Weighted clusters for the spin-1/2 Heisenberg model on the triangle-decorated martini lattice, J = (1, 1, 1, 1, 1)

Spins 1/2 sit on the infinite martini lattice with an extra site joined to both ends of every bond. Its 2D cell has ten sites (A1 to A3, B, C1 to C3, D1 to D3), and B(0,−1) is B shifted by (0,−1) cells. Each cell's 18 bonds form five symmetry classes:
class 1, J₁ = 1: A1–A2, A1–A3, A2–A3 (original bonds, making triangles)
class 2, J₂ = 1: A1–C1, A1–C3, A2–C1, A2–C2, A3–C2, A3–C3 (making hexagons)
class 3, J₃ = 1: A1–B(0,−1), A2–B, A3–B(−1,0) (original bonds, making three-arm stars)
class 4, J₄ = 1: A1–D3(0,−1), A2–D1, A3–D2 (making dimers)
class 5, J₅ = 1: B–D1, B–D2(1,0), B–D3 (making three-arm stars)
H = Σ J Sᵢ·Sⱼ counts each bond once, with ħ = 1. Bound the ground-state energy per site, e.

Bounds are rounded outwards (lower ones down, upper ones up), and a tiny safety margin can shift even round values. Unless stated otherwise, gaps and percentages come from the printed numbers.

Let c₁, c₂, c₃, c₄, c₅ be the means of ⟨S·S⟩ over each class. Then e = 0.3 c₁ + 0.6 c₂ + 0.3 c₃ + 0.3 c₄ + 0.3 c₅. Adding angular momenta shows c₃ + c₄ + c₅ ≥ −3/4 on a triangle (A2, B, D1) and c₁ + 2c₂ ≥ −3/4 on a triangle (A1, A2, C1). Multiplying by 0.3 and 0.3 and summing gives e ≥ −0.4500.

Any state bounds e from above. These repeat a unit along the given cell vectors, perhaps with commuting or disjoint gates on top, so that interval arithmetic can evaluate them on the infinite lattice.
optimized unit | repeated by | e ≤
20 unentangled spins | (1,0) (1,−2) | −0.225 + 10⁻⁶
ten spins with 18 commuting gates exp(−iθSᶻSᶻ), one a bond, in local axes | (1,0) (0,1) | −0.3601
two 10-site clusters | (1,0) (1,−2) | −0.3831
two 10-site clusters joined by four 4-site gates | (1,0) (1,−2) | −0.3931

For Anderson's cluster bound, spread one cell's total couplings, 3 for c₁, 6 for c₂, 3 for c₃, 3 for c₄ and 3 for c₅, over the matching terms in a cluster, to make an operator W. Averaged over its symmetry copies, ⟨W⟩ = 10e in the ground state, so e ≥ λ/10 for its lowest eigenvalue λ. The weights can be tuned, and other terms added with weights that cancel over equivalent places, since neither changes that average. These are six of 42 clusters tried with tuned weights, each the best trade-off of bound and simplicity in its size range, except IV, picked as a weaker contrast:
I, a class-2 bond with three of its five neighbours: A1, C1, A2, D3(0,−1), B(0,−1)
II, A1 with its six neighbours and two further sites: A1, B(0,−1), D3(0,−1), A2, A3, C1, C3, D1(0,−1), D2(1,−1)
III, A1 with its six neighbours and four further sites: A1, B(0,−1), D3(0,−1), A2, A3, C1, C3, A2(0,−1), A3(1,−1), D1(0,−1), D2(1,−1)
IV, a class-1 triangle with its nine neighbours: A1, A2, A3, C1, C2, C3, D1, D2, D3(0,−1), B, B(−1,0), B(0,−1)
V, a class-2 bond with its five neighbours and six further sites: A1, C1, A2, A3, C3, D3(0,−1), B(0,−1), C2, D2(1,−1), A3(1,−1), D1(0,−1), A2(0,−1), D1
VI, a class-3 bond with eight of its nine neighbours and four further sites: A1, B(0,−1), A2(0,−1), A3(1,−1), D1(0,−1), D2(1,−1), A2, A3, C1, C3, C2(0,−1), C2(1,−1), A3(0,−1), A2(1,−1)

The table has certified lower bounds on e, with the number of free weights in brackets. The gap is from a row's best bound to the best trial state's energy, relative to that energy's magnitude, 0.3931.
cluster | sites | bonds by class | equal weights | tuned weights | added pair terms | added four-site terms | gap | seconds
I | 5 | 1+2+1+1+1 | −0.4501 | −0.4501 (1) | none free | none free | 15% | <0.1
II | 9 | 3+4+1+1+3 | −0.5884 | −0.4194 (3) | −0.4169 (4) | −0.4158 (6) | 5.8% | 0.2
III | 11 | 3+4+3+3+3 | −0.4811 | −0.4098 (5) | −0.4089 (9) | −0.4074 (45) | 3.6% | 2
IV | 12 | 3+6+3+3+3 | −0.4501 | none free | none free | none free | 15% | <0.1
V | 13 | 3+6+3+4+3 | −0.4418 | −0.4082 (14) | −0.4055 (46) | not run | 3.2% | 8
VI | 14 | 5+8+3+2+2 | −0.5390 | −0.4501 (6) | −0.4501 (17) | not run | 15% | 2
On V, tuned weights close 69% of the gap from −0.4418 and added pair terms 5.5%. The 13 sites of V beat the 14 of VI by 0.0446.

Number the sites of III from 1 to 11. Each row's terms share its weight evenly.
for | terms | equal weight | mean in a ground state of that W | tuned weight
c₁ | 1–4, 1–5 | 2 | −0.073 | 2.954
c₁ | 4–5 | 1 | −0.604 | 0.046
c₂ | 1–6, 1–7 | 3 | −0.427 | 4.352
c₂ | 4–6, 5–7 | 3 | −0.177 | 1.648
c₃ | 1–2 | 1 | 0.000 | 2.031
c₃ | 2–8, 2–9 | 2 | 0.000 | 0.969
c₄ | 1–3 | 1 | 0.000 | 2.475
c₄ | 8–10, 9–11 | 2 | −0.750 | 0.525
c₅ | 2–3 | 1 | −0.750 | 1.628
c₅ | 2–10, 2–11 | 2 | 0.000 | 1.372
Equal weights let c₅ be −0.750 on 2–3 but 0.000 on the equivalent 2–10. Tuning gives these two terms the weights 1.6 and 0.69, and both means become −0.333 in a mixture of the tuned W's lowest states. For total Sᶻ = 1/2, 3/2, 5/2, 7/2, 9/2, W's lowest levels are −4.0981, −4.0981, −4.0846, −4.0399, −2.4724, and no other sector goes below the least of them. With these rounded weights, interval Cholesky factorization proves W ≥ −4.0981, so e ≥ −0.4099. The table's −0.4098 comes from a separate certificate, with the weights tuned to seven decimals.

That optimum still tells apart operators that the lattice makes equivalent. Added terms equalize the sets (a) and (b) in turn, each the best of up to four tried, using three of the four further free weights.
set | added terms | mean just before its turn | weight
(a) | S·S on 1–10, 1–11 | −0.011 | 0.238
(a) | S·S on 3–8, 3–9 | −0.029 | −0.119
(a) | S·S on 8–11, 9–10 | −0.212 | −0.119
(b) | S·S on 1–8, 1–9 | 0.034 | 0.044
(b) | S·S on 8–9 | −0.133 | −0.044
The ten earlier weights are now 2.957, 0.043, 4.306, 1.694, 2.051, 0.949, 2.343, 0.657, 1.497, 1.503. With this rounding, W ≥ −4.0893, so e ≥ −0.4090, a gain of 0.0009. With unrounded weights, the two steps bring 53% and 47% of the gain. The table's −0.4089 comes from a separate certificate, with all nine free weights tuned to seven decimals.

The best lower bound is the table's entry for V with added pair terms, whose certificate isn't printed. So −0.4055 ≤ e ≤ −0.3931, which is 0.1681 to 0.1805 below the unentangled state's −0.225. Diagonalizing 20 sites with periods (1,0) (1,−2) gives an uncertified −0.3997.
uncertified mean | optimum of cluster V | best trial state | difference × coefficient in e
c₁ | 0.0135 | 0.0566 | 0.0129
c₂ | −0.3413 | −0.3595 | −0.0109
c₃ | −0.0088 | 0.0512 | 0.0180
c₄ | −0.3469 | −0.3493 | −0.0007
c₅ | −0.3266 | −0.3501 | −0.0071
The last column adds up to 0.0122, which differs from cluster V's gap of 0.0124 owing to rounding.

Retuning cluster V, without added terms, at other values of J₂ gives these bounds, beside some of its uncertified means:
J₂ | e ≥ | c₂
0.25 | −0.3054 | −0.15
0.5 | −0.3326 | −0.20
0.75 | −0.3645 | −0.23
1.25 | −0.4652 | −0.40
1.5 | −0.5270 | −0.42
2 | −0.6574 | −0.44
Used as a trial state at another J₂, the original ground state has energy e + (0.6 c₂)(J₂ − 1), which can't be below that row's bound. Since e ≤ −0.3931, J₂ = 2 gives c₂ ≥ (−0.6574 + 0.3931)/0.6 ≥ −0.441 and J₂ = 0.5 gives c₂ ≤ (−0.3326 + 0.3931)/(−0.3) ≤ −0.201.